A ladder of bounds on the lowest ¹Σ⁺, ³Σ⁺ and ³Π levels of two electrons on charges 2 and 1/2 at R = 3 bohr

Two electrons move in the continuum around fixed point charges: X(1) and X(2) are a distance R apart, where R = 3. In atomic units Ĥ = h₁ + h₂ + 1/r₁₂, with h = −∇²/2 − 2/r_X(1) − (1/2)/r_X(2). Energies omit the Coulomb energy among the centres, 1/3 ≈ 0.333. The point group is C∞v, of whose rotations about the z axis only multiples of 45° are used to sort the states. In each of the sectors ¹Σ⁺ (totally symmetric), ³Σ⁺ and ³Π (transforming like x), the levels are E₀ ≤ E₁ ≤ …, with each multiplet counted once. Enclose E₀.

Bounds are rounded outwards (lower ones and ρ down, upper ones up). Percentage gaps come from the printed numbers.

The simplest bound unites the centres. With the hydrogen-like g_A = −∇²/2 − 2.5/r_A, h = (4/5)g_X(1) + (1/5)g_X(2), so dropping the repulsion and filling each g's shells gives at least −6.25 for singlets (1s²) and −3.90625 for triplets (1s 2s). The states of h below −0.158 are counted by the eigenvalues above 1 of its Birman–Schwinger kernel. Expanding that in 1300 Sturmians, with a bound on the rest, shows that eigenvalue number 31 is at most 0.93, so there are only 30: 10×σ + 6×π + 3×δ + φ. Gaussian orbitals |i⟩ approximate those, and 6×σ + 3×π + δ more allow for correlation. Bounds on their residuals prove h ≥ Σ eᵢ|i⟩⟨i| − 0.158(1 − P), where P projects on all 44. These are the main ones used below, with their radius about the centre of charge, their mean inverse distance from each kind of centre (which shows where they sit) and their e:

orbital | √⟨r²⟩ | ⟨1/r_X(1)⟩ | ⟨1/r_X(2)⟩ | e
1σ | 1.04 | 2.00 | 0.34 | −2.1676
2σ | 2.48 | 0.49 | 0.65 | −0.7736
1π | 2.63 | 0.52 | 0.30 | −0.6461
3σ | 3.25 | 0.52 | 0.22 | −0.6087
4σ | 4.0 | 0.34 | 0.44 | −0.4031
2π | 4.6 | 0.27 | 0.29 | −0.3496
5σ | 5.6 | 0.24 | 0.27 | −0.3401
3π | 6.0 | 0.24 | 0.18 | −0.3055
4π | 7.5 | 0.16 | 0.17 | −0.1995

¹Σ⁺ has 16·17/2 (σ⊗σ) + 9·10/2 (π⊗π) + 4·5/2 (δ⊗δ) + 1·2/2 (φ⊗φ) = 192 configurations. ³Σ⁺ has 16·15/2 (σ⊗σ) + 9·8/2 (π⊗π) + 4·3/2 (δ⊗δ) = 162 configurations. ³Π has 16·9 (σ⊗π) + 9·4 (π⊗δ) + 4·1 (δ⊗φ) = 184 configurations. Without repulsion a configuration has its bare energy, the sum of its e. A state with an electron outside P is only known to lie above −2.1676 − 0.158 = −2.3256, a ceiling on every bound from these orbitals. Bazley's projection restores part of the repulsion: by Cauchy–Schwarz, 1/r₁₂ is at least the operator that is (Q r₁₂ Q)⁻¹ on a set Q of configurations and 0 elsewhere, so that replacement lowers every level.

Alone in Q, a configuration is lifted by 1/⟨r₁₂⟩, which is less than its true ⟨1/r₁₂⟩, while the others stay at their bare energies. The lowest few are:

sector | configuration | bare | ⟨r₁₂⟩ | bare + 1/⟨r₁₂⟩ | ⟨1/r₁₂⟩
¹Σ⁺ | (1σ)² | −2.1676 − 2.1676 = −4.3352 | 1.094 | −3.42 | 1.25
¹Σ⁺ | 1σ 2σ | −2.1676 − 0.7736 = −2.9412 | 2.710 | −2.57 | 0.490
¹Σ⁺ | 1σ 3σ | −2.1676 − 0.6087 = −2.7763 | 2.805 | −2.42 | 0.500
¹Σ⁺ | 1σ 4σ | −2.1676 − 0.4031 = −2.5707 | 3.971 | −2.32 | 0.345
³Σ⁺ | 1σ 2σ | −2.1676 − 0.7736 = −2.9412 | 2.811 | −2.59 | 0.419
³Σ⁺ | 1σ 3σ | −2.1676 − 0.6087 = −2.7763 | 2.884 | −2.43 | 0.414
³Σ⁺ | 1σ 4σ | −2.1676 − 0.4031 = −2.5707 | 4.008 | −2.32 | 0.315
³Σ⁺ | 1σ 5σ | −2.1676 − 0.3401 = −2.5077 | 5.432 | −2.32 | 0.225
³Π | 1σ 1π | −2.1676 − 0.6461 = −2.8137 | 2.597 | −2.43 | 0.464
³Π | 1σ 2π | −2.1676 − 0.3496 = −2.5172 | 4.544 | −2.30 | 0.264
³Π | 1σ 3π | −2.1676 − 0.3055 = −2.4731 | 5.574 | −2.29 | 0.230
³Π | 1σ 4π | −2.1676 − 0.1995 = −2.3671 | 7.227 | −2.23 | 0.161

With Q made of all configurations of the lowest orbitals (13 s in all), each sector's first two levels are bounded as follows:

orbitals | size of Q in ¹Σ⁺ | E₀ ≥ | E₁ ≥ | size of Q in ³Σ⁺ | E₀ ≥ | E₁ ≥ | size of Q in ³Π | E₀ ≥ | E₁ ≥
1 | 1 | −3.4216 | −2.9412 | 0 | −2.9412 | −2.7763 | 0 | −2.8137 | −2.5172
2 | 3 | −3.4143 | −2.7763 | 1 | −2.7763 | −2.5855 | 0 | −2.8137 | −2.5172
4 | 4 | −3.4121 | −2.7763 | 1 | −2.7763 | −2.5855 | 2 | −2.5172 | −2.4731
5 | 7 | −3.3998 | −2.5707 | 3 | −2.5856 | −2.5707 | 3 | −2.5172 | −2.4731
8 | 13 | −3.3977 | −2.5607 | 7 | −2.5842 | −2.5077 | 8 | −2.4731 | −2.4290
13 | 22 | −3.3952 | −2.5582 | 13 | −2.5819 | −2.4573 | 18 | −2.4317 | −2.3671
18 | 47 | −3.3916 | −2.5575 | 34 | −2.5811 | −2.4282 | 36 | −2.4315 | −2.3633
30 | 83 | −3.3893 | −2.5565 | 63 | −2.5802 | −2.4275 | 81 | −2.4308 | ceiling
37 | 134 | −3.3679 | −2.5498 | 109 | −2.5753 | −2.4235 | 131 | −2.4275 | ceiling
44 | 192 | −3.2861 | −2.5399 | 162 | −2.5701 | −2.4190 | 184 | −2.4223 | ceiling

For a normalized ψ of K symmetrized correlated Gaussians, λ = ⟨Ĥ⟩ is an upper bound and r = (Ĥ − λ)ψ is the residual. If λ < ρ ≤ E₁, then (Ĥ − E₀)(Ĥ − ρ) ≥ 0, which gives Temple's E₀ ≥ λ − ‖r‖²/(ρ − λ). Even with half its kinetic energy, h is certified to stay above −4.4. So with T the electrons' kinetic energy and any s > 0, Ĥ + c ≥ (T + s)/2 for c = 8.8 + s/2. Dividing the product by Ĥ + c discounts the residual's short wavelengths, and gives the weighted bound E₀ ≥ λ − μ(ρ + c)/(ρ − λ) for a certified μ ≥ 2⟨r|(T + s)⁻¹|r⟩. Both norms are rounded up far enough to cover the rounding of λ.

¹Σ⁺ has ρ = −2.54, s = 2 and c = 9.8:

K | λ | ‖r‖² | μ | Temple's bound | weighted bound | seconds
2 | −3.151 | 6.46 | 0.182 | −13.8 | −5.314 | 0.05
4 | −3.215 | 4.32 | 0.0581 | −9.62 | −3.840 | 0.08
8 | −3.234 | 2.44 | 0.0111 | −6.75 | −3.351 | 0.2
16 | −3.2390 | 1.12 | 0.00137 | −4.85 | −3.2533 | 0.3
32 | −3.23959 | 0.441 | 0.000137 | −3.870 | −3.24102 | 0.8
64 | −3.2396456 | 0.154 | 8.60×10⁻⁶ | −3.460 | −3.2397349 | 2.2
128 | −3.23964858 | 0.0737 | 7.09×10⁻⁷ | −3.345 | −3.23965594 | 6.8

In the last row ρ − λ = 0.69964858, so the weighted bound subtracts 7.09×10⁻⁷·7.26/0.69964858 ≤ 0.00000736.

³Σ⁺ has ρ = −2.419, s = 2 and c = 9.8:

K | λ | ‖r‖² | μ | Temple's bound | weighted bound | seconds
4 | −2.537 | 3.36 | 0.0457 | −31.1 | −5.396 | 0.09
8 | −2.557 | 1.71 | 0.0153 | −15.0 | −3.376 | 0.2
16 | −2.5661 | 0.998 | 0.00373 | −9.36 | −2.7533 | 0.4
32 | −2.5681 | 0.485 | 0.000544 | −5.83 | −2.5951 | 0.8
64 | −2.56837 | 0.214 | 5.46×10⁻⁵ | −4.01 | −2.57107 | 2.2
128 | −2.568392 | 0.0902 | 4.85×10⁻⁶ | −3.173 | −2.568632 | 6.7
256 | −2.5683943 | 0.0730 | 9.22×10⁻⁷ | −3.058 | −2.5684399 | 22

In the last row ρ − λ = 0.1493943, so the weighted bound subtracts 9.22×10⁻⁷·7.381/0.1493943 ≤ 0.0000456.

³Π has ρ = −2.326, s = 2 and c = 9.8 (its Gaussians also reach ³Φ, which Bazley's bound puts above −2.3256):

K | λ | ‖r‖² | μ | Temple's bound | weighted bound | seconds
4 | −2.398 | 3.23 | 0.0381 | −47.3 | −6.353 | 0.1
8 | −2.4157 | 1.47 | 0.00603 | −18.9 | −2.9182 | 0.2
16 | −2.4196 | 0.865 | 0.00141 | −11.67 | −2.5322 | 0.5
32 | −2.4203 | 0.352 | 0.000184 | −6.16 | −2.4349 | 1.2
64 | −2.42042 | 0.143 | 3.03×10⁻⁵ | −3.94 | −2.42282 | 3.1
128 | −2.420433 | 0.0848 | 7.88×10⁻⁶ | −3.319 | −2.421057 | 9.1
256 | −2.420435 | 0.0729 | 2.03×10⁻⁶ | −3.193 | −2.420596 | 35

In the last row ρ − λ = 0.094435, so the weighted bound subtracts 2.03×10⁻⁶·7.474/0.094435 ≤ 0.000161.

Here are the lower bounds together. In brackets is each one's gap to the best upper bound, relative to the ionization energy (the ion's ground energy, from a separate trial function, less this level's upper bound: −2.167 + 3.239 = 1.072 for ¹Σ⁺, −2.167 + 2.568 = 0.401 for ³Σ⁺, −2.167 + 2.420 = 0.253 for ³Π).

method | ¹Σ⁺ | ³Σ⁺ | ³Π
united centres | −6.25 (281%) | −3.907 (334%) | −3.907 (588%)
bare | −4.3352 (102%) | −2.9412 (93%) | −2.8137 (155%)
Bazley, one configuration | −3.4216 (17%) | −2.7763 (52%) | −2.5172 (38%)
Bazley, 44 orbitals | −3.2861 (4.3%) | −2.5701 (0.43%) | −2.4223 (0.74%)
Temple | −3.345 (9.8%) | −3.058 (122%) | −3.193 (305%)
weighted | −3.23965594 (0.00069%) | −2.5684399 (0.011%) | −2.420596 (0.064%)
E₀ ∈ | [−3.23965594, −3.23964858] | [−2.5684399, −2.5683943] | [−2.420596, −2.420435]

³Σ⁺ − ¹Σ⁺ is in [0.67120868, 0.67126164], and the first row whose bound on ³Σ⁺ proves that order is "bare". ³Π − ¹Σ⁺ is in [0.81905258, 0.81922094], and the first row whose bound on ³Π proves that order is "bare". The lowest triplet is ³Σ⁺, as the same methods give ³Π ≥ −2.420596 and at least −2.3256 in every other sector. The last trial functions have these means, which are not bounds (Σ runs over the electrons, and equivalent centres are averaged):

state | kinetic energy | r₁₂ | 1/r₁₂ | Σ1/r_X(1) | Σ1/r_X(2)
¹Σ⁺ | 2.897 | 1.43 | 0.943 | 3.370 | 0.679
³Σ⁺ | 2.312 | 3.50 | 0.330 | 2.360 | 0.980
³Π | 2.194 | 3.88 | 0.314 | 2.314 | 0.602